Casimir inequalities for the spin-(3/2, ½, ½) Heisenberg strip of corner-sharing triangles with pendant spins

Each cell n ∈ ℤ has spins aₙ, bₙ and cₙ of lengths 3/2, ½ and ½ (ħ = 1), and

H = Σₙ [2 (aₙ·bₙ + bₙ·aₙ₊₁) − 4 aₙ·aₙ₊₁ + 3 bₙ·cₙ].

Bound the ground-state energy per cell, e, in exact rationals by adding angular momenta.

Bounds and percentage ranges are rounded outwards (lower ends down, upper ends up), but a fraction's decimal after ≈ is rounded to the nearest. The gap and percentages come from the printed bounds.

Averaged over n, let x = ⟨aₙ·bₙ + bₙ·aₙ₊₁⟩/2, y = ⟨aₙ·aₙ₊₁⟩ and z = ⟨bₙ·cₙ⟩, so that e = 4x − 4y + 3z. A block here is two groups of spins, with one coupling inside each and one between them. The pairs in a group of total length A add up to [A(A + 1) − Σs(s + 1)]/2, and groups of lengths A ≥ B have a scalar product in [−B(A + 1), AB]. A block's lowest level, averaged over its images under the lattice's symmetries, is a linear inequality on the means, and a linear program combines these.

Single bonds give x ≥ −5/4, y ≤ 9/4 and z ≥ −3/4, so e ≥ −5 − 9 − 9/4 = −65/4 = −16.25.

Blocks of three spins:
- b₁·(a₁ + a₂) ≥ −½×(3 + 1), so x ≥ −1 (the last optimum had −5/4).
- b₁·(a₁ + c₁) ≥ −½×(2 + 1), so x + z ≥ −3/2 (was −2).
Then e = x + 3(x + z) − 4y ≥ −1 − 9/2 − 9 = −29/2 = −14.5. An optimal point is x = −1, y = 9/4, z = −1/2.

Blocks of four spins:
- b₁·(a₁ + c₁ + a₂) ≥ −½×(7/2 + 1), so 2x + z ≥ −9/4 (was −5/2).
Then e = 2(x + z) + (2x + z) − 4y ≥ −3 − 9/4 − 9 = −57/4 = −14.25. An optimal point is x = −3/4, y = 9/4, z = −3/4. Such blocks of five or six gain nothing in x, y and z alone.

All two-group blocks of up to six among seven consecutive spins (ordered a₁, b₁, c₁, a₂, …), with 13 unknowns, stay at −57/4.

From above, take products of blocks in which two groups at full length are coupled to their least total spin. The projection theorem gives the moments, and a bond between blocks has their product. Periods of 1, 2 and 3 cells were searched.
- Single spins, repeated every cell: point a₁, c₁ up and b₁ down. Then x = −3/4, y = 9/4 and z = −1/4, so e ≤ −51/4 = −12.75.
- Pairs: nothing lower was found.
- Up to five spins, repeated every two cells: couple a₂ + c₂ + a₃ (spin 7/2) with b₂ to total spin 3, pointing up, so that, for example, ⟨b₂·c₂⟩ = −9/28, ⟨a₂·b₂⟩ = −27/28, ⟨cᶻ₂⟩ = 27/56, ⟨aᶻ₂⟩ = 81/56 and ⟨bᶻ₂⟩ = −3/8; point c₁ up and b₁ down. Then x = (−2×81/112 − 2×27/28)/4 = −27/32, y = (6561/3136 + 9/4)/2 = 13617/6272 and z = (−1/4 − 9/28)/2 = −2/7, so e ≤ −20253/1568 ≈ −12.9165.

Numerically, locally translation-invariant density matrices on 9 spins certify e ≥ −13.669 (1 s for the best cluster tried), and a matrix-product state of bond dimension 32 certifies e ≤ −13.586 (0.8 s). The gap between the rational bounds −57/4 and −20253/1568 is 1.33, about 9.8% of |e| ≈ 13.586. By the numerical bounds, the rational lower bound's own error is 43 to 50% of that gap.

The matrix-product state has x = −0.8554, y = 2.2200 and z = −0.4282 (uncertified). Its excess over −57/4 is the sum of each inequality's slack times its multiplier:

inequality | slack | multiplier | product
x + z ≥ −3/2 | 0.2164 | 2 | 0.4328
2x + z ≥ −9/4 | 0.1110 | 1 | 0.1110
y ≤ 9/4 | 0.0300 | 4 | 0.1200

These products, from the rounded means, add up to 0.6638.

With coupling J on the z bonds, e = 4x − 4y + Jz. The inequalities above give:

J | optimal x, y, z | e ≥
0 to 2 | −1, 9/4, −1/4 | −13 − (1/4)J
2 to 16 | −3/4, 9/4, −3/4 | −12 − (3/4)J